A particle in a wavy disc with the harmonics 2 and 3

A hard wall follows (0.8ρ cos t, ρ sin t), with ρ = 1 − 0.2 cos 2t + 0.1 cos 3t. Bound the lowest eigenvalue λ of the continuum −∇² inside.

Bounds, including those on the sums u and v, are rounded outwards (lower ones down, upper ones up). Percentages come from the printed bounds.

The area is 0.82π, so Faber–Krahn gives λ ≥ 7.052. In polar coordinates, these two sums solve −∇²ψ = k²ψ exactly, for k = 2.82 and 3.07:

u = J₀(2.82r) + 0.08 J₁(2.82r) cos θ − 0.89 J₂(2.82r) cos 2θ + 0.56 J₃(2.82r) cos 3θ
v = J₀(3.07r) + 0.22 J₁(3.07r) cos θ − 0.82 J₂(3.07r) cos 2θ + 0.34 J₃(3.07r) cos 3θ

Along the part of the wall that symmetry doesn't repeat, with each term rounded to three decimals and left out if that gives zero:

t | r, θ | u on the wall | v on the wall
0° | 0.720, 0.0° | 0.206 + 0.046 − 0.320 + 0.075 = 0.007 | 0.105 + 0.122 − 0.326 + 0.056 = −0.043
15° | 0.731, 18.5° | 0.188 + 0.043 − 0.260 + 0.044 = 0.015 | 0.085 + 0.115 − 0.264 + 0.033 = −0.031
30° | 0.769, 35.8° | 0.128 + 0.036 − 0.109 − 0.026 = 0.029 | 0.023 + 0.094 − 0.110 − 0.019 = −0.012
45° | 0.842, 51.3° | 0.017 + 0.026 + 0.083 − 0.097 = 0.029 | −0.089 + 0.065 + 0.082 − 0.071 = −0.013
60° | 0.954, 65.2° | −0.138 + 0.015 + 0.270 − 0.136 = 0.011 | −0.235 + 0.034 + 0.257 − 0.097 = −0.041
75° | 1.089, 77.9° | −0.283 + 0.005 + 0.395 − 0.107 = 0.010 | −0.354 + 0.009 + 0.355 − 0.074 = −0.064
90° | 1.200, 90.0° | −0.361 + 0.419 = 0.058 | −0.398 + 0.354 = −0.044
105° | 1.229, 102.1° | −0.375 − 0.003 + 0.376 + 0.127 = 0.125 | −0.402 − 0.001 + 0.310 + 0.084 = −0.009
120° | 1.145, 114.8° | −0.327 − 0.008 + 0.278 + 0.187 = 0.130 | −0.382 − 0.012 + 0.243 + 0.127 = −0.024
135° | 0.970, 128.7° | −0.157 − 0.022 + 0.092 + 0.131 = 0.044 | −0.252 − 0.048 + 0.087 + 0.093 = −0.120
150° | 0.769, 144.2° | 0.128 − 0.036 − 0.109 + 0.026 = 0.009 | 0.023 − 0.094 − 0.110 + 0.019 = −0.162
165° | 0.616, 161.5° | 0.376 − 0.044 − 0.207 − 0.029 = 0.096 | 0.287 − 0.121 − 0.215 − 0.022 = −0.071
180° | 0.560, 180.0° | 0.467 − 0.045 − 0.224 − 0.039 = 0.159 | 0.387 − 0.127 − 0.235 − 0.030 = −0.005

A fine grid with a bound on the second derivative proves u ≥ 0.0041 and v ≤ −0.0047 on the whole wall. As v(0) = 1, a nodal domain of v lies inside, so λ ≤ 3.07² = 9.4249. If u were negative somewhere inside, that nodal domain would have the level 2.82², and so by Faber–Krahn an area of at least 0.7272π. For r ≤ 0.35, |Jₘ(x)| ≤ (x/2)ᵐ/m! gives u ≥ J₀(0.987) − 0.160 > 0. The remaining area 0.6975π is too small. So u is positive, and by Barta λ ≥ 2.82² = 7.9524. Linear programs for the coefficients, which must leave a margin for the gaps in the grid, give:

highest order | lower | upper | gap/upper | time
0 | 3.81 | none found | – | 0.2 s
1 | 4.0 | 14.0 | 71% | 0.5 s
2 | 6.9 | 10.2 | 32% | 0.4 s
4 | 8.02 | 9.33 | 14% | 0.5 s
7 | 8.37 | 8.87 | 5.6% | 0.8 s
11 | 8.50 | 8.73 | 2.6% | 1.1 s
17 | 8.55 | 8.68 | 1.5% | 1.6 s

The best lower bound, 8.55, beats Faber–Krahn by 21%.